Ground-state bootstrap of a double well coupled to three harmonic modes

On the whole of ℝ⁴, with ħ = 1, H = ½(p_x² + p_y² + p_z² + p_w²) + V and
  V = (x² − 2)² + 0.25(y − x/2)² + 0.5(z − x/2)² + 0.5(w − z)².
Bound the ground energy E₀ on both sides.

Bounds, including derived ones, are rounded outwards (lower ones down, upper ones up). Widths and growth factors come from the printed numbers.

Expanded, V = x⁴ − 3.8125x² − 0.25xy − 0.5xz + 0.25y² + z² − zw + 0.5w² + 4. The ground state is invariant under (x, y, z, w) → (−x, −y, −z, −w). The partial derivatives of V are
  V_x = 4x³ − 7.625x − 0.25y − 0.5z
  V_y = −0.25x + 0.5y
  V_z = −0.5x + 2z − w
  V_w = −z + w
Stationarity, ⟨[H, O]⟩ = 0, gives
  O = xp_x: ⟨p_x²⟩ = 4⟨x⁴⟩ − 7.625⟨x²⟩ − 0.25⟨xy⟩ − 0.5⟨xz⟩
  O = yp_y: ⟨p_y²⟩ = −0.25⟨xy⟩ + 0.5⟨y²⟩
  O = zp_z: ⟨p_z²⟩ = −0.5⟨xz⟩ + 2⟨z²⟩ − ⟨zw⟩
  O = wp_w: ⟨p_w²⟩ = −⟨zw⟩ + ⟨w²⟩
  O = xp_y − yp_x: −4⟨x³y⟩ − 0.25⟨x²⟩ + 8.125⟨xy⟩ + 0.25⟨y²⟩ + 0.5⟨yz⟩ = 0
  O = xp_z − zp_x: −4⟨x³z⟩ − 0.5⟨x²⟩ + 9.625⟨xz⟩ − ⟨xw⟩ + 0.25⟨yz⟩ + 0.5⟨z²⟩ = 0
So E₀ = ⟨ε⟩, with ε = 3x⁴ − 7.625x² − 0.5xy − xz + 0.5y² + 2z² − 2zw + w² + 4.

Every state has ⟨O†O⟩ ≥ 0, and the ground state also has ⟨O†[H, O]⟩ ≥ 0, as O cannot lower its energy. For O = ∂_x + W, with a polynomial W, these are ⟨P⟩ ≥ 0 and ⟨N⟩ ≥ 0, where
  P = xV_x + W² − W_x, N = ½V_xx − 2WV_x + 0.5|∇W|², and likewise in the other variables.

From below:
  O = ∂_x + 0.5x − 0.2y − 0.3z − 0.1w: P₁ = 4x⁴ − 7.375x² − 0.45xy − 0.8xz − 0.1xw + 0.04y² + 0.12yz + 0.04yw + 0.09z² + 0.06zw + 0.01w² − 0.5
  O = ∂_y − 0.2x + 0.6y: P₂ = 0.04x² − 0.49xy + 0.86y² − 0.6
  O = ∂_z − 0.3x + 1.2z − 0.5w: P₃ = 0.09x² − 1.22xz + 0.3xw + 3.44z² − 2.2zw + 0.25w² − 1.2
  O = ∂_w − 0.1x − 0.5z + 0.8w: P₄ = 0.01x² + 0.1xz − 0.16xw + 0.25z² − 1.8zw + 1.64w² − 0.8
  ε − 0.5P₁ − 0.5P₂ − 0.5P₃ − 0.5P₄ = x⁴ − 4.0075x² − 0.03xy − 0.04xz − 0.02xw + 0.05y² − 0.06yz − 0.02yw + 0.11z² − 0.03zw + 0.05w² + 5.55
This equals 1.4 + Σ vᵀGv, where the positive pivots of G's Gaussian elimination show that it is a sum of squares:
  v = (x², 1), G = [1, −2.01875; −2.01875, 4.15], pivots ≈ 1.0, 0.075
  v = (w, z, y, x), G = [0.05, −0.015, −0.01, −0.01; −0.015, 0.11, −0.03, −0.02; −0.01, −0.03, 0.05, −0.015; −0.01, −0.02, −0.015, 0.03], pivots ≈ 0.050, 0.11, 0.038, 0.0074
Hence E₀ ≥ 1.4.

Give weight 1 to x and weight 2 to y, z, w and each momentum. Both conditions, for all O up to a total weight, and stationarity, for products of two such O, form a semidefinite program in the moments. Its least and greatest ⟨H⟩ bound E₀, and its duals are checked exactly. The width between the bounds is relative to the zero-point energy, E₀ − min V ≈ 3.31.

constraints | free moments | lower | upper | width | seconds
⟨V⟩ with position moments only | 11 | 0 | none | — | 0.01
weight 2, without ⟨O†[H, O]⟩ ≥ 0 | 8 | 1.62 | none | — | 0.02
weight 2 (10 operators) | 8 | 1.62 | 4.41 | 0.84 | 0.04
weight 3 (18 operators) | 24 | 3.08 | 4.41 | 0.40 | 0.08
weight 4 (54 operators) | 62 | 3.3122 | 3.348 | 0.011 | 1
weight 5 (90 operators) | 172 | 3.31478 | 3.31539 | 1.8×10⁻⁴ | 12

Trial states give E₀ ≤ 3.44 (Hartree product) and E₀ ≤ 3.31489 (26 oscillator states a variable). The bootstrap's upper bound passes the first at weight 4.

With constraints left out at weight 4, each bound's distance from the opposite end of the best interval, [3.31478, 3.31489], grows by the factor in brackets:

restriction | lower | upper
no O above weight 2 mixes variables | 3.280 (×13) | 3.75 (×13)
⟨O†[H, O]⟩ ≥ 0 only to weight 3, stationarity kept | 3.08 (×87) | 4.41 (×33)
⟨O†O⟩ only to weight 3 | 3.296 (×7.0) | 3.61 (×8.9)
no O of weight 4 acts on x | 3.09 (×84) | 4.41 (×33)
no O of weight 4 acts on z | 3.304 (×4.0) | 3.54 (×6.8)

The same constraints bound other means. The further columns are uncertified.

mean of | certified at weight 4 | a loose optimum at weight 2, without ⟨O†[H, O]⟩ ≥ 0 | Hartree product state
x² | [1.640, 1.698] | 2.01 | 1.70
y² | [1.046, 1.095] | 1.06 | 1.09
z² | [0.788, 0.836] | 0.80 | 0.74
w² | [0.999, 1.058] | 0.99 | 0.88
xy | [0.710, 0.783] | 0.78 | 0.76
zw | [0.558, 0.611] | 0.56 | 0.38
yw | [0.333, 0.387] | 0.33 | 0.38
x⁴ | [3.63, 3.81] | 4.04 | 3.80
p_x² | [1.50, 1.68] | 0.25 | 1.68

The covariance of x and y is in [0.710, 0.783], so they are correlated. O = x + 0.2y + 0.2z + 0.21w − 0.13x³ has zero mean, ⟨O[H, O]⟩ ≤ 0.199 and ⟨O²⟩ ≥ 1.7106, so E₁ − E₀ ≤ 0.117 (diagonalization gives 0.054). The harmonic approximation min V + ½Σω, with min V ≈ 0 and ω ≈ 0.61, 0.70, 1.61, 4.05, gives 3.485, which is provably too high.